Jaynes–Cummings–Hubbard model on the honeycomb lattice at filling 1

Each site of the infinite honeycomb lattice holds any number of photons a, and one two-level atom with lowering operator σ, so that n = a†a + σ†σ counts excitations. A site has 3 neighbours.
H = −Σ_⟨ij⟩ K_ij + Σ u_i, with K_ij = a_i†a_j + h.c. and u = −20(a†σ + σ†a).
Bound e, the lowest energy per site at mean density ⟨n⟩ = 1.

Bounds and percentage ranges are rounded outwards (lower ends down, upper ends up). Gaps and other percentages come from the printed numbers.

Anderson's bound writes H as a sum of overlapping cluster Hamiltonians h, each at least its lowest level. A chemical potential handles the density: replacing u by v = u + 12.3n shifts e by 12.3. Each h conserves N = Σ n, so small N can be diagonalized (levels at or near the minimum are rounded down, to certified floors). For the tail of large N, h is bounded by a sum of one-site floors, since ±K_ij ≤ n_i + n_j, and a tangent to the lower polariton, −20√n, gives u ≥ −15 − (20/3)n.
A bond has h = −K₁₂ + (1/3)(v₁ + v₂). On |σ, σ⟩, |a, σ⟩, |a, a⟩, |aσ, 0⟩, |a², 0⟩ (symmetrized) it is [8.2, −(20/3)√2, 0, 0, 0; −(20/3)√2, 8.2, −(20/3)√2, −1, 0; 0, −(20/3)√2, 8.2, 0, −2; 0, −1, 0, 8.2, −(20/3)√2; 0, 0, −2, −(20/3)√2, 8.2]. For N = 0…5 the lowest levels are 0, −3.085, −5.4842, −5.47, −4.962, −4.135. For whole n the floor is (79/90)n − 5 ≥ 0.85n − 5 on each end, so h ≥ 0.85N − 10, which is at least −4.9 from N = 6 on. So e ≥ −12.3 + 3/2 × (−5.4842) ≥ −20.527.

For the star of bonds around a site, let h be 0.75u + 11.66n at the centre, plus the mean of 0.25u + 4.82n − 1.5K over its 3 neighbours. For N = 0…7 the lowest levels are 0, −3.424, −3.632, −3.759, −3.7891, −3.245, −2.601, −1.883, and none is below −1.107 from there to N = 21. For whole n the floor is 5.16n − 11.25 ≥ 0.53n − 11.25 on the centre and (124/225)n − 1.25 ≥ 0.53n − 1.25 on each of 3 tips, so h ≥ 0.53N − 15, which is at least −3.34 from N = 22 on. The stars add up to H with u replaced by u + 16.48n, so e ≥ −16.48 − 3.7891 ≥ −20.270.

Trial states bound e from above. The best Gutzwiller product of one-site states that was found has n = 1. On-site energy −20 and hopping 0 give e ≤ −20.000. Products of clusters of 2 sites, holding 1/3 of the bonds, give −20.061. Those of 4 sites, holding 1/2 of the bonds, give −20.094. A pair gas starts from n = 1 everywhere, each site in its lowest state, with energy −20. Exciting a bond to the normalized first-order correction to its two sites costs Δ = 200/17, with matrix element τ = 1.213. Let ψ be the square root of a distribution that excites disjoint bonds with weight y² each, y = 0.098. As ψ ≥ 0 and no off-diagonal element of H is positive, other hops can be dropped, and a bond that is excited with probability w adds at most w(Δ − 2τ/y). The monomer–dimer recursion gives w ≥ 0.009167. With 3/2 bonds per site that adds at most −0.178, so e ≤ −20.178.

In the table, a cluster's bonds first have equal weights within a class, each with its share of its ends. Then each u, n and bond gets its own weight. The chemical potential is optimized for every entry. Sectors up to the listed N are certified one by one, on symmetric states, which hold the lowest level by Perron–Frobenius. An asterisk means that the tail's floor is reached, so a higher N could do better. Gaps from the reweighted bounds to −20.178 are relative to T = 0.340, the size of the retained hopping energy in the pair gas.
clusters | sites | N ≤ | states in the largest sector | e ≥ (equal) | e ≥ (reweighted) | gap | seconds
bonds | 2 | 18 | 37 | −20.527 | −20.527 | 103% | 0.07
pairs of adjacent bonds | 3 | 12 | 301 | −20.384 | −20.353* | 51% | 0.6
stars | 4 | 19 | 3436 | −20.304 | −20.269 | 27% | 3

Once averaged over the lattice's symmetries, a state has the same ⟨n⟩, ⟨u⟩ and ⟨K⟩ throughout each class, and reweighting exploits that. The optimum of the equally weighted stars has these uncertified averages:
part | averages | its best share of the class's u or K
α: 1 site of degree 3 | ⟨n⟩ = 1.00, ⟨u⟩ = −19.54 | 0.75
β: 3 sites of degree 1 | ⟨n⟩ = 1.00, ⟨u⟩ = −19.77 | 0.25
3 bonds α–β | ⟨K⟩ = 0.43 | 1.00
After reweighting, ⟨u⟩ = −19.64 on sites and ⟨K⟩ = 0.42 on bonds. Leaving the weights of n or of u unoptimized gives −20.294 or −20.304. With all weights free, also making equivalent sites agree on every P(n) up to n = 4 gives −20.268. At the reweighted optimum (−20.269) the 4-site cluster has N = 4. Thus −20.268 ≤ e ≤ −20.178, and the Gutzwiller bound is too high by 52% to 79% of T.

With the hopping scaled by s, using reweighted stars:
s | e ≥ | Gutzwiller e ≤
1/4 | −20.014 | −20.000
1/2 | −20.057 (limited by the tail) | −20.000
3/4 | −20.139 | −20.000
5/4 | −20.454 | −20.053
3/2 | −20.695 | −20.247
2 | −21.332 | −20.874
As e is concave in s, the true hopping energy at s = 1 is at least (−20.695 + 20.178)/0.5 = −1.034 and at most (−20.178 + 20.057)/0.5 = −0.242.